The lowest π level of BBe⁸⁺ at R = 0.68, by local energies

In atomic units and in the 3D continuum, one electron has h = −∇²/2 − 5/r₁ − 4/r₂, with the two centres fixed 0.68 apart. Bound its lowest energy E with angular momentum 1 about the axis.

Final and intermediate bounds are rounded outwards (lower ones down, upper ones up), with their coefficients and those of P rounded in the safe direction. Gaps come from the printed bounds.

1. The united atom. Giving the centres 5/9 and 4/9 of the kinetic energy makes h an average of two atoms of charge 9, whose lowest level here has n = 2: E ≥ −9²/8 = −10.125.

2. Separation. Put ξ = (r₁ + r₂)/0.68, η = (r₂ − r₁)/0.68, x = (1 − η)/2 and ψ = ρe^(iφ)·(ξ + c)^σ·e^(βη − pξ)P(x), with σ = 6.12/(2p) − 2. Then hψ/ψ + 2p²/0.68² = (GP/P − f)/(2r₁r₂), where y = 1/(ξ + c),
f = σ[2pc + σ + 3 − 2(p(c² − 1) + c(σ + 1))y + (σ − 1)(c² − 1)y²] and GP = x(1 − x)(4(p² − β²)P + 4βP′ − P″) + (1 − 2x)((4β − 0.68)P − 2P′).
By Barta's inequality, P > 0 and GP ≥ P·max f prove that h, at angular momentum 1, is at least −2p²/R², with R the distance between the centres. P comes from the power series, and a polynomial is nonnegative on [0, 1] if its coefficients' running sums are. Here ρ and φ are cylindrical coordinates.
At p = 1.38, σ = 6.12/2.76 − 2 ≈ 0.21739, and c = 0.7 gives f ≤ 1.120 − 0.064y + 0.087y² ≤ 1.12 for 0 < y ≤ 1/1.7.
With β = 0.3, P = 1 − 0.3x + 0.8x² has GP − 1.12P = 0.0376x + 0.67712x² + 5.23136x³ − 5.80608x⁴, with running sums 0, 0.0376, 0.71472, 5.94608, 0.14.
So E ≥ −2·1.38²/0.68² = −4761/578 ≥ −8.2371.
At p = 1.348, σ = 6.12/2.696 − 2 ≈ 0.27003, and c = 0.674 gives f ≤ 1.3737 − 0.0650y + 0.1076y² ≤ 1.3737 for 0 < y ≤ 1/1.674.
With β = 0.3, P = 1 − 0.427x + 0.668x² − 0.099x³ + 0.16x⁴ has GP − 1.3737P = 0.0003 + 0.0045459x − 0.000901232x² + 0.01291182x³ + 0.272012928x⁴ + 0.854879744x⁵ − 1.10534656x⁶, with running sums 0.0003, 0.0048459, 0.003944668, 0.016856488, 0.288869416, 1.14374916, 0.0384026.
So E ≥ −2·1.348²/0.68² ≥ −7.8595.
At p = 1.345, σ = 6.12/2.69 − 2 ≈ 0.27509, and c = 0.672 gives f ≤ 1.39824 − 0.06560y + 0.10937y² ≤ 1.39824 for 0 < y ≤ 1/1.672.
With β = 0.3, P = 1 − 0.4392x + 0.6563x² − 0.1126x³ + 0.1471x⁴ − 0.0023x⁵ + 0.0196x⁶ has GP − 1.39824P = 0.00016 + 0.000183008x + 0.000655968x² − 0.000174626x³ + 0.000121606x⁴ − 0.000320878x⁵ + 0.171209156x⁶ − 0.01091741x⁷ − 0.13477156x⁸, with running sums 0.00016, 0.000343008, 0.000998976, 0.00082435, 0.000945956, 0.000625078, 0.171834234, 0.160916824, 0.026145264.
So E ≥ −2·1.345²/0.68² ≥ −7.8246.

3. A trial state. Take ρe^(iφ)·e^(−1.25ξ)Y with Y = 1 + 0.2η + 0.2η² + 0.02η³. The volume element is (ξ² − η²)dξ dη. So for charges Z₁ and Z₂ and a decay rate w in ξ, ⟨h⟩ = 2⟨w²(ξ² − 1) + (1 − η²)Y′²/Y² − R(Z₁ + Z₂)ξ − R(Z₁ − Z₂)η⟩/(R²⟨ξ² − η²⟩), with separate averages over ξ and η. The prefactor is harmonic, so it only changes the weights. The weight (ξ² − 1)e^(−2.5ξ) on ξ > 1 gives ⟨ξ⟩ = 67/35 and ⟨ξ²⟩ = 711/175. Also
Y² = 1 + 0.4η + 0.44η² + 0.12η³ + 0.048η⁴ + 0.008η⁵ + 0.0004η⁶ and (1 − η²)Y′² = 0.04 + 0.16η + 0.144η² − 0.112η³ − 0.1804η⁴ − 0.048η⁵ − 0.0036η⁶.
The weight (1 − η²)Y² has mean 8191/11250 on |η| < 1, and gives ⟨η⟩ = 680/8191, ⟨η²⟩ = 19801/90101 and ⟨(1 − η²)Y′²/Y²⟩ ≈ 0.04868061. So
⟨h⟩ ≈ 2(1.25²·3.062857 + 0.04868061 − 6.12·1.914286 − 0.68·0.08301795)/(0.68²(4.062857 − 0.2197645)), and ⟨h⟩ ≤ −7.8078.

Result: −7.8246 ≤ E ≤ −7.8078. Relative to the trial state's total binding, 7.8078, the gaps are 29.7% (united atom), 5.5% (P of degree 2), 0.66% (P of degree 4) and 0.22% (P of degree 6). Numerical separation gives −7.8097 (uncertified), 0.0149 above the lower bound and 0.0019 below the upper. At p = 1.345, the best functions of ξ and η would have max f ≈ 1.390415 and min GP/P ≈ 1.403596 (uncertified), where the proof has 1.39824 for both.
With the centres' own energy 20/0.68, the total lies between 21.5871 and 21.6040, at least 24.7121 above the separated limit −25/8.

Second case. One electron has h = −∇²/2 − 5/r₁ − 4/r₂, with the two centres fixed 1.4 apart.

1. The united atom. As in the last case.

2. Separation. Put ξ = (r₁ + r₂)/1.4, η = (r₂ − r₁)/1.4, x = (1 − η)/2 and ψ = ρe^(iφ)·(ξ + c)^σ·e^(βη − pξ)P(x), with σ = 12.6/(2p) − 2. Then hψ/ψ + 2p²/1.4² = (GP/P − f)/(2r₁r₂), where y = 1/(ξ + c),
f = σ[2pc + σ + 3 − 2(p(c² − 1) + c(σ + 1))y + (σ − 1)(c² − 1)y²] and GP = x(1 − x)(4(p² − β²)P + 4βP′ − P″) + (1 − 2x)((4β − 1.4)P − 2P′).
At p = 2.55, σ = 12.6/5.1 − 2 ≈ 0.47059, and c = 0.76 gives f ≤ 3.458 − 0.038y + 0.106y² ≤ 3.471 for 0 < y ≤ 1/1.76.
With β = 0.8, P = 1 − 0.9x + 2.5x² − 0.2x³ + 2.5x⁴ has GP − 3.471P = 0.129 − 0.1261x + 0.7875x² − 0.4558x³ + 37.1475x⁴ + 22.315x⁵ − 58.625x⁶, with running sums 0.129, 0.0029, 0.7904, 0.3346, 37.4821, 59.7971, 1.1721.
So E ≥ −2·2.55²/1.4² = −2601/392 ≥ −6.6353.
At p = 2.45, σ = 12.6/4.9 − 2 ≈ 0.57143, and c = 0.74 gives f ≤ 4.113 − 0.062y + 0.111y² ≤ 4.115 for 0 < y ≤ 1/1.74.
With β = 0.9, P = 1 − 0.96x + 1.81x² − 0.45x³ + 1.22x⁴ + 0.31x⁵ + 0.69x⁶ has GP − 4.115P = 0.005 + 0.0524x + 0.03665x² + 0.03865x³ − 0.0085x⁴ + 0.15625x⁵ + 24.99795x⁶ − 10.0474x⁷ − 14.3313x⁸, with running sums 0.005, 0.0574, 0.09405, 0.1327, 0.1242, 0.28045, 25.2784, 15.231, 0.8997.
So E ≥ −2·2.45²/1.4² = −6.125.

3. A trial state. Take ρe^(iφ)·e^(−2.2ξ)Y with Y = 1 + 0.5η + 0.9η² + 0.3η³. The weight (ξ² − 1)e^(−4.4ξ) on ξ > 1 gives ⟨ξ⟩ = 889/594 and ⟨ξ²⟩ = 7712/3267. Also
Y² = 1 + η + 2.05η² + 1.5η³ + 1.11η⁴ + 0.54η⁵ + 0.09η⁶ and (1 − η²)Y′² = 0.25 + 1.8η + 3.89η² + 1.44η³ − 3.33η⁴ − 3.24η⁵ − 0.81η⁶.
The weight (1 − η²)Y² has mean 1761/1750 on |η| < 1, and gives ⟨η⟩ = 1240/5283, ⟨η²⟩ = 1845/6457 and ⟨(1 − η²)Y′²/Y²⟩ = 2464/5283. So
⟨h⟩ ≈ 2(2.2²·1.360575 + 0.4664017 − 12.6·1.496633 − 1.4·0.2347151)/(1.4²(2.360575 − 0.2857364)), and ⟨h⟩ ≤ −5.9678.

Result: −6.125 ≤ E ≤ −5.9678. Relative to the trial state's total binding, 5.9678, the gaps are 69.7% (united atom), 11.2% (P of degree 4) and 2.6% (P of degree 6). Numerical separation gives −5.9708 (uncertified). At p = 2.45, the best functions of ξ and η would have max f ≈ 4.1079 and min GP/P ≈ 4.4215 (uncertified), where the proof has 4.115 for both.
With the centres' own energy 20/1.4, the total lies between 8.1607 and 8.3180, at least 11.2857 above the separated limit −25/8.